Weighted Anderson clusters for a spin-(1, ½, ½, 3/2) Heisenberg strip with four sites and one heptagon per cell

Each cell n ∈ ℤ has spins aₙ, bₙ, cₙ and dₙ of lengths 1, ½, ½ and 3/2 (ħ = 1), and

H = Σₙ [1.5 (aₙ·bₙ + bₙ·aₙ₊₁ + dₙ·cₙ₊₁) + aₙ·dₙ + cₙ·aₙ₊₁].

Bound the ground-state energy per cell, e, by sharing each coupling among its copies in a finite cluster, equally and then optimally.

Gaps come from the printed, rounded bounds.

If the translates of K add up to H, then e is at least K's lowest level. All bounds are verified and rounded outwards. On the consecutive sites d₁, a₂, b₂, c₂, d₂, a₃, b₃ (written d₁…b₃), equal shares give

K = (3/4) (a₂·b₂ + a₃·b₃) + (3/2) (b₂·a₃ + d₁·c₂) + a₂·d₂ + c₂·a₃.

The lowest sectors of K begin at −6.9814 for total spin ½ (35 multiplets), −6.904 for 3/2 (54), −6.186 for 5/2 (52) and −4.806 for 7/2 (36). So e ≥ −6.982.

The lowest multiplet has ⟨a₂·b₂⟩ = −0.35 and ⟨a₃·b₃⟩ = −0.91. To first order, moving part of a positive coupling to a copy with a higher mean raises the level. Optimizing and rounding gives

K = 1.5 a₂·b₂ + 1.5 b₂·a₃ + a₂·d₂ + c₂·a₃ + 1.5 d₁·c₂.

The lowest sectors of K begin at −6.758 for total spin ½, −6.758 for 3/2, −6.561 for 5/2 and −5.665 for 7/2. So e ≥ −6.758. These shares leave b₃ out altogether. This cluster's −6.756 in the table below uses the shares before rounding.

Matrix-product states of bond dimension χ give e ≤ −4.414 (χ = 2), −5.182 (χ = 4), −5.634 (χ = 8), −5.787 (χ = 16), −5.802 (χ = 32) and −5.839 (χ = 48). For 8 of the 13 clusters tried, picked by their results, the table has the lower bound with equal shares, that level's total spin, and the bound with optimized shares. A gap is the distance to −5.839 as a fraction of |e| ≈ 5.839.

cluster | spins | states | equal shares | total spin | gap | optimized | gap | time
d₁…a₃ | 6 | 576 | −6.758 | 1 | 16% | −6.758 | 16% | 0.01 s
a₁…c₂ | 7 | 576 | −7.256 | ½ | 24% | −7.186 | 23% | 0.03 s
b₁…d₂ | 7 | 768 | −6.586 | degenerate | 13% | −6.586 | 13% | 0.01 s
c₁…a₃ | 7 | 1152 | −6.746 | ½ | 16% | −6.725 | 15% | 0.03 s
d₁…b₃ | 7 | 1152 | −6.982 | ½ | 20% | −6.756 | 16% | 0.04 s
b₁…a₃ | 8 | 2304 | −6.481 | 0 | 11% | −6.446 | 10% | 0.06 s
b₁…b₃ | 9 | 4608 | −6.664 | ½ | 14% | −6.429 | 10% | 0.1 s
a₁…b₃ | 10 | 13824 | −6.554 | 3/2 | 12% | −6.153 | 5.4% | 0.5 s

So −6.153 ≤ e ≤ −5.839. The lower bound comes from the row a₁…b₃, whose shares are listed below. The cluster a₁…c₂, which cuts b₀·a₁, c₀·a₁, d₀·c₁ on the left and b₂·a₃, a₂·d₂, c₂·a₃ on the right, leaves an optimized gap of 1.347, which is 1.8 times the 0.747 of b₁…d₂, which cuts a₁·b₁, a₁·d₁, d₀·c₁ on the left and b₂·a₃, c₂·a₃, d₂·c₃ on the right. On b₁…a₃ optimizing gains 0.035. With the rest kept equal, reweighting bₙ·aₙ₊₁ alone recovers 86% of the unrounded gain; cₙ·aₙ₊₁ alone, 28% (separate gains need not add up).

On a₁…b₃, the rounded shares below, listed from left to right, prove e ≥ −6.153. At the optimum, some state of the lowest level gives all copies of a term one mean. The means are uncertified.

term | copies' means at equal shares | new shares | common mean at the optimum | trial state
aₙ·bₙ | −0.47, −0.29, −0.98 | 0.62, 0.88, 0 | −0.589 | −0.596
bₙ·aₙ₊₁ | −0.70, −0.94 | 1.09, 0.41 | −0.675 | −0.582
aₙ·dₙ | −2.34, −2.03 | 0.33, 0.67 | −2.080 | −1.996
cₙ·aₙ₊₁ | −0.68, −0.17 | 0.21, 0.79 | −0.411 | −0.293
dₙ·cₙ₊₁ | −1.23 | 1.5 | −1.177 | −1.188

With coupling J on aₙ·bₙ, bₙ·aₙ₊₁ and dₙ·cₙ₊₁, the cluster d₁…b₃ has these rounded best shares. The upper bounds use χ ≤ 16.

J | equal-share bound | shares of aₙ·bₙ | e ≥ | e ≤
0.375 | −4.13801 | 0.375, 0 | −4.089 | −3.450
0.75 | −5.003 | 0.75, 0 | −4.894 | −4.095
2.25 | −9.064 | 2.25, 0 | −8.734 | −7.650
3 | −11.179 | 2.75, 0.25 | −10.736 | −9.576